Enclosing the natural occupation numbers of acetanilide

Acetanilide, C₈H₉NO, has the SMILES CC(=O)Nc1ccccc1, whose order numbers its heavy atoms. Its heavy atoms are held planar, with these (x, y, z) in Å and their images under x → −x: C1 (0, 0.48, −3.45), C2 (0, −0.31, −2.15), O3 (0, −1.53, −2.13), N4 (0, 0.48, −1.02), C5 (0, 0.10, 0.34), C6 (0, 1.13, 1.29), C7 (0, 0.84, 2.65), C8 (0, −0.49, 3.09), C9 (0, −1.51, 2.14), C10 (0, −1.23, 0.77), H on C1 (0, −0.22, −4.28), H on C1 (0.89, 1.12, −3.52). The other hydrogens lie on the outer bisectors, with N–H = 1.01 Å and C–H = 1.09 Å. π means odd in x. Ĥ is the Coulomb Hamiltonian of 8 of its 12 valence π electrons (64 electrons in all are frozen) in 8 orbitals: π₃² π₄² π₅² π₆² of Hartree–Fock (RHF) in 6-31G, and the lowest 4 of the 5 virtual π combinations closest to the STO-3G space. Its rounded integrals define a finite-basis problem, not the continuum one. Energies are in mEh, with totals counted from E(RHF) = −437.344 Eh. The Fock levels are π₃ −501 (23% on O3), π₄ −437, π₅ −337, π₆ −306 (27% on C8), π₇ 208 (27% on C2), π₈ 233 (27% on C7), π₉ 277 (30% on C2) and π₁₀ 462. Percentages are uncertified weights of orbitals on atoms and, below, of vectors in excitations i → a of the RHF determinant (only the largest are listed).

ψ is the lowest of 1764 ¹A′ states (in Cs), and n₁ ≥ … ≥ n₈ are the eigenvalues of its spin-summed one-electron density matrix. Given sharp floors L under its energy and β under the next level, bound them from the energies E and occupations of trial states φ: configuration interaction with at most a given number of unpaired electrons, the seniority. Bounds are rounded outwards. Widths are taken from the printed bounds; other table entries, intermediate steps and diagnostics use unrounded values.

As an exception, sums of occupations come from their rounded bounds. The margin (±) from Weyl's inequality is rounded up.

The second ¹A′ level (42% π₆ → π₈), rounded down, is β = 166. A verified Cholesky factorization of Ĥ − β plus a rank-one term proves that only ψ lies below it (this step needs the whole matrix, and is not timed below). A converged Temple bound gives L ≈ −75.6234. By Eckart, the angle between φ and ψ has sin²θ ≤ (E − L)/(β − L). Half of any orbital's occupation is a probability, sin²α, and no measurement separates two states by more than their angle, so α moves by at most θ. By min–max this holds for each n_k.

Seniority 4 lies 0.96253 above L, so θ ≤ arcsin √(0.96253/241.623) ≈ 0.06316. Its n₅ = 0.0729 has α = 0.1921, so ψ's lies between 2 sin²(0.1921 − θ) and 2 sin²(0.1921 + θ), in [0.033, 0.128]. Its n₄ = 1.9276 has α = 1.3794, so ψ's lies between 2 sin²(1.3794 − θ) and 2 sin²(1.3794 + θ), in [1.873, 1.968]. Weyl's inequality with the trace distance gives only n₅ = 0.0729 ± 0.127, which does not even prove it positive. The last column divides by the uncertified true n₅ = 0.0756.
φ | dimension | ms to find φ | E − L | θ ≤ | true θ (uncertified) | n₄ of φ | of ψ | n₅ of φ | of ψ | width/n₅
RHF | 1 | <0.1 | 75.6 | 0.594 | 0.32 | 2 | [1.374, 2] | 0 | [0, 0.626] | 8.3
seniority 0 | 70 | 0.7 | 51.7 | 0.481 | 0.26 | 1.9715 | [1.361, 2] | 0.0308 | [0, 0.648] | 8.6
seniority 2 | 630 | 50 | 42.9 | 0.436 | 0.24 | 1.9690 | [1.435, 2] | 0.0317 | [0, 0.567] | 7.5
seniority 4 | 1470 | 610 | 0.963 | 0.0632 | 0.025 | 1.9276 | [1.873, 1.968] | 0.0729 | [0.033, 0.128] | 1.3
seniority 6 | 1750 | 990 | 0.150 | 0.0250 | 0.0088 | 1.9254 | [1.905, 1.944] | 0.0752 | [0.057, 0.096] | 0.52

With seniority 6's θ ≤ 0.0250:
occupation | φ's natural orbital | in φ | α | in ψ
n₁ | 66% π₃ | 1.9748 | 1.4584 | [1.962, 1.985]
n₂ | 63% π₄ | 1.9693 | 1.4465 | [1.955, 1.981]
n₃ | 88% π₆ | 1.9275 | 1.3792 | [1.907, 1.945]
n₄ | 100% π₅ | 1.9254 | 1.3764 | [1.905, 1.944]
n₅ | 100% π₈ | 0.0752 | 0.1951 | [0.057, 0.096]
n₆ | 64% π₇ | 0.0718 | 0.1906 | [0.054, 0.092]
n₇ | 61% π₉ | 0.0317 | 0.1262 | [0.020, 0.046]
n₈ | 96% π₁₀ | 0.0244 | 0.1107 | [0.014, 0.037]

The weak occupations, from n₅ on, add up to [0.14, 0.28], while 8 less the others gives [0.14, 0.28]. Between 0.02 and 1.98, a common rule for choosing active orbitals, lie n₃ to n₆, and n₁, n₂, n₇ and n₈ remain undecided. Lowering L by 0.1 would widen n₅ to [0.052, 0.102], by 1 to [0.031, 0.137] and by 10 to [0, 0.300].